A parabolic quantum dot with Dresselhaus coupling in a magnetic field

An electron in the continuum plane has H = ½π² + 2r² + 0.75(σ_xπ_x − σ_yπ_y), with π = p + 1.5(−y, x) for a field B = 3, Pauli matrices σ and ħ = m = e = 1. Enclose E, the second level with J = L_z − σ_z/2 = 3/2.

Bounds, including intermediate ones, are rounded outwards (lower ones down, upper ones up). Relative gaps and percentages come from the printed numbers.

The Fock–Darwin frequencies are Ω = √(4 + 2.25) = 2.5 and Ω ± B/2 = 4 and 1. With n₊ and n₋ circular quanta, L_z = n₊ − n₋ and the energy is 2.5 + 4n₊ + n₋. The coupling raises n₊ while turning ↓ to ↑, with the squared element (0.75·4)²(n₊ + 1)/2.5 = 3.6(n₊ + 1), and raises n₋ while turning ↑ to ↓, with 0.225(n₋ + 1). The sector is a chain with energies aᵢ and bonds bᵢ from i to i + 1:
i | n₊, n₋, spin | aᵢ | bᵢ²
0 | 1, 0, ↓ | 6.5 | 7.2
1 | 2, 0, ↑ | 10.5 | 0.225
2 | 2, 1, ↓ | 11.5 | 10.8
3 | 3, 1, ↑ | 15.5 | 0.45
4 | 3, 2, ↓ | 16.5 | 14.4
5 | 4, 2, ↑ | 20.5 | 0.675
6 | 4, 3, ↓ | 21.5 | 18
7 | 5, 3, ↑ | 25.5 | 0.9

Cutting the chain gives upper bounds. For lower bounds, Cauchy–Schwarz trades each bond b of the tail for shifts −w and −b²/w of its two sites. If the tail then stays above ε, there are at most as many levels below ε as negative pivots dᵢ = aᵢ − ε − bᵢ²/dᵢ₊₁.

Keep 3 sites, with w alternating between 1.9 and 0.089 from b₂ on. Site 3 becomes 15.5 − 0.089 − 10.8/1.9 ≥ 9.7, and site 4 becomes 16.5 − 1.9 − 0.45/0.089 ≥ 9.5. Every two sites these rise by 3.1 and 2.5. At ε = 9.5:
  d₂ = 2 − 1.9 ≈ 0.100
  d₁ = 1 − 0.225/0.100 ≈ −1.25
  d₀ = −3 + 7.2/1.25 ≈ 2.8
With one negative pivot, E ≥ 9.5. The plain cut at ε = 11.3 has
  d₂ = 0.2
  d₁ = −0.8 − 0.225/0.200 ≈ −1.93
  d₀ = −4.8 + 7.2/1.93 ≈ −1.1
With two negative pivots, E ≤ 11.3.

Keep 6 sites, with w alternating between 0.063 and 1.2 from b₅ on. Site 6 becomes 21.5 − 1.2 − 0.675/0.063 ≥ 9.585714, and site 7 becomes 25.5 − 0.063 − 18/1.2 ≥ 10.437000. Every two sites these rise by 1.4 and 2.0. At ε = 9.581085:
  d₅ = 10.918915 − 0.063 ≈ 10.855915
  d₄ = 6.918915 − 14.4/10.855915 ≈ 5.592449
  d₃ = 5.918915 − 0.45/5.592449 ≈ 5.83844936
  d₂ = 1.918915 − 10.8/5.83844936 ≈ 0.06910877
  d₁ = 0.918915 − 0.225/0.06910877 ≈ −2.3368223
  d₀ = −3.081085 + 7.2/2.3368223 ≈ 0.000022
With one negative pivot, E ≥ 9.581085. The plain cut at ε = 9.581111 has
  d₅ = 10.918889
  d₄ = 6.918889 − 14.4/10.918889 ≈ 5.6000735
  d₃ = 5.918889 − 0.45/5.6000735 ≈ 5.838532912
  d₂ = 1.918889 − 10.8/5.838532912 ≈ 0.069109241
  d₁ = 0.918889 − 0.225/0.069109241 ≈ −2.3368261
  d₀ = −3.081111 + 7.2/2.3368261 ≈ −0.0000088
With two negative pivots, E ≤ 9.581111.

In exact arithmetic, with gaps relative to the oscillator energy 2.5:
sites | first w | lower | upper | relative gap | seconds
2 | 0.8 | 9.2 | 11.9 | 1.1 | 0.04
3 | 1.9 | 9.5 | 11.3 | 0.72 | 0.04
4 | 0.083 | 9.580 | 9.600 | 0.0080 | 0.04
5 | 1.4 | 9.5808 | 9.5847 | 0.0016 | 0.04
6 | 0.063 | 9.581085 | 9.581111 | 1.0e-5 | 0.03
8 | 0.057 | 9.5810854302 | 9.5810854399 | 3.9e-9 | 0.04

The eigenstate's weights on sites 0 to 5 are about 0.01184, 0.01562, 0.73569, 0.23309, 0.00335 and 4.1e-4 (uncertified). They give ⟨σ_z⟩ ≈ −0.502. Second-order perturbation theory from site 1 gives 10.5 + 7.2/4 − 0.225/1 ≈ 12.075, which is above the best upper bound by 99.8% of 2.5.

The lowest level at six values of J:
J | without the coupling | lower | upper
3/2 | 6.5 | 5.14478 | 5.14479
1/2 | 2.5 | 1.73699 | 1.73700
−1/2 | 2.5 | 2.15799 | 2.15800
−3/2 | 3.5 | 2.97584 | 2.97585
−5/2 | 4.5 | 3.83392 | 3.83393
−7/2 | 5.5 | 4.71334 | 4.71335
Of these, J = 1/2 is the lowest. Any other J has n₊ ≥ 2 or n₋ ≥ 4, so its quanta carry at least 4. Completing squares with a share 0.45 of that energy absorbs the coupling, and leaves at least 2.5 + 0.55·4 + min(−0.9/0.45, −0.225/0.45) ≥ 2.700, so J = 1/2 is the ground state.